Anticommutation bounds for the Kitaev model on a trivalent cage of 4 triangles, 2 pentagons, 1 hexagon and 2 heptagons

With Pauli matrices X, Y, Z on 14 sites, H is the sum of
XᵢXⱼ on i–j = 1–2, 3–4, 5–6, 7–8, 9–14, 10–11, 12–13
2YᵢYⱼ on i–j = 1–6, 2–3, 4–12, 5–7, 8–14, 9–10, 11–13
2ZᵢZⱼ on i–j = 1–3, 2–10, 4–5, 6–7, 8–9, 11–12, 13–14
Bound its lowest eigenvalue E₀.

Bounds are rounded outwards (lower ones down, upper ones up). Percentages come from the printed bounds.

The 21 terms alone give E₀ ≥ −7×1 − 14×2 = −35. If strings P anticommute in pairs, (Σ cP)² = Σ c². Split H into such groups, and add up their minima:
  X₁X₂ + 2Y₂Y₃ + 2Z₁Z₃ ≥ −3
  X₃X₄ + 2Y₄Y₁₂ + 2Z₄Z₅ ≥ −3
  X₅X₆ + 2Y₁Y₆ + 2Z₆Z₇ ≥ −3
  X₇X₈ + 2Y₅Y₇ ≥ −√5
  X₉X₁₄ + 2Y₈Y₁₄ + 2Z₈Z₉ ≥ −3
  X₁₀X₁₁ + 2Y₉Y₁₀ + 2Z₂Z₁₀ ≥ −3
  X₁₂X₁₃ + 2Y₁₁Y₁₃ + 2Z₁₁Z₁₂ ≥ −3
  2Z₁₃Z₁₄ ≥ −2
So E₀ ≥ −6×3 − √5 − 2 ≥ −22.237.

Halving some terms between two groups does better:
  0.5X₁X₂ + Y₁Y₆ + Z₁Z₃ ≥ −1.5
  0.5X₁X₂ + Y₂Y₃ + Z₂Z₁₀ ≥ −1.5
  0.5X₃X₄ + Y₂Y₃ + Z₁Z₃ ≥ −1.5
  0.5X₃X₄ + Y₄Y₁₂ + Z₄Z₅ ≥ −1.5
  0.5X₅X₆ + Y₁Y₆ + Z₆Z₇ ≥ −1.5
  0.5X₅X₆ + Y₅Y₇ + Z₄Z₅ ≥ −1.5
  0.5X₇X₈ + Y₅Y₇ + Z₆Z₇ ≥ −1.5
  0.5X₇X₈ + Y₈Y₁₄ + Z₈Z₉ ≥ −1.5
  0.5X₉X₁₄ + Y₈Y₁₄ + Z₁₃Z₁₄ ≥ −1.5
  0.5X₉X₁₄ + Y₉Y₁₀ + Z₈Z₉ ≥ −1.5
  0.5X₁₀X₁₁ + Y₉Y₁₀ + Z₂Z₁₀ ≥ −1.5
  0.5X₁₀X₁₁ + Y₁₁Y₁₃ + Z₁₁Z₁₂ ≥ −1.5
  0.5X₁₂X₁₃ + Y₄Y₁₂ + Z₁₁Z₁₂ ≥ −1.5
  0.5X₁₂X₁₃ + Y₁₁Y₁₃ + Z₁₃Z₁₄ ≥ −1.5
So E₀ ≥ −14×1.5 ≥ −21.000.

From above, take a stabilizer state with Y₁Y₆ = Y₂Y₃ = Y₄Y₁₂ = Y₅Y₇ = Y₈Y₁₄ = Y₉Y₁₀ = Y₁₁Y₁₃ = −1. The other 14 terms average 0, as each anticommutes with one of these (X₁X₂ with Y₁Y₆, X₃X₄ with Y₂Y₃, X₅X₆ with Y₁Y₆, X₇X₈ with Y₅Y₇, X₉X₁₄ with Y₈Y₁₄, X₁₀X₁₁ with Y₉Y₁₀, X₁₂X₁₃ with Y₄Y₁₂, Z₁Z₃ with Y₁Y₆, …). So E₀ ≤ −7×2 = −14.

A Lanczos vector on 16,384 states certifies E₀ ≤ −19.14999. Relative to that upper bound, the groups are 9.7% off and the stabilizer state 27%. A moment bound minimizes ⟨H⟩ requiring only ⟨O†O⟩ ≥ 0, for O in the span of 1 and:
  the 42 single Paulis (21 moments after symmetry): no gain over −35
  the 21 terms, knowing only which anticommute (Lovász): E₀ ≥ −21.001, 9.7% off
  the terms, with their true products (189 moments): E₀ ≥ −21.001, 9.7% off
  + all strings on a site or bond (321 moments, 0.1 s): E₀ ≥ −21.001, 9.7% off
  + products of touching terms (876 moments, 0.5 s): E₀ ≥ −19.314, 0.86% off
  + products of any two terms (3586 moments, 18 s): E₀ ≥ −19.15017, <0.001% off

Uncertified means of each type of term:
term | Lovász | last relaxation | a ground state
XX | −0.333 | −0.276 | −0.276
YY | −0.667 | −0.615 | −0.615
ZZ | −0.667 | −0.615 | −0.615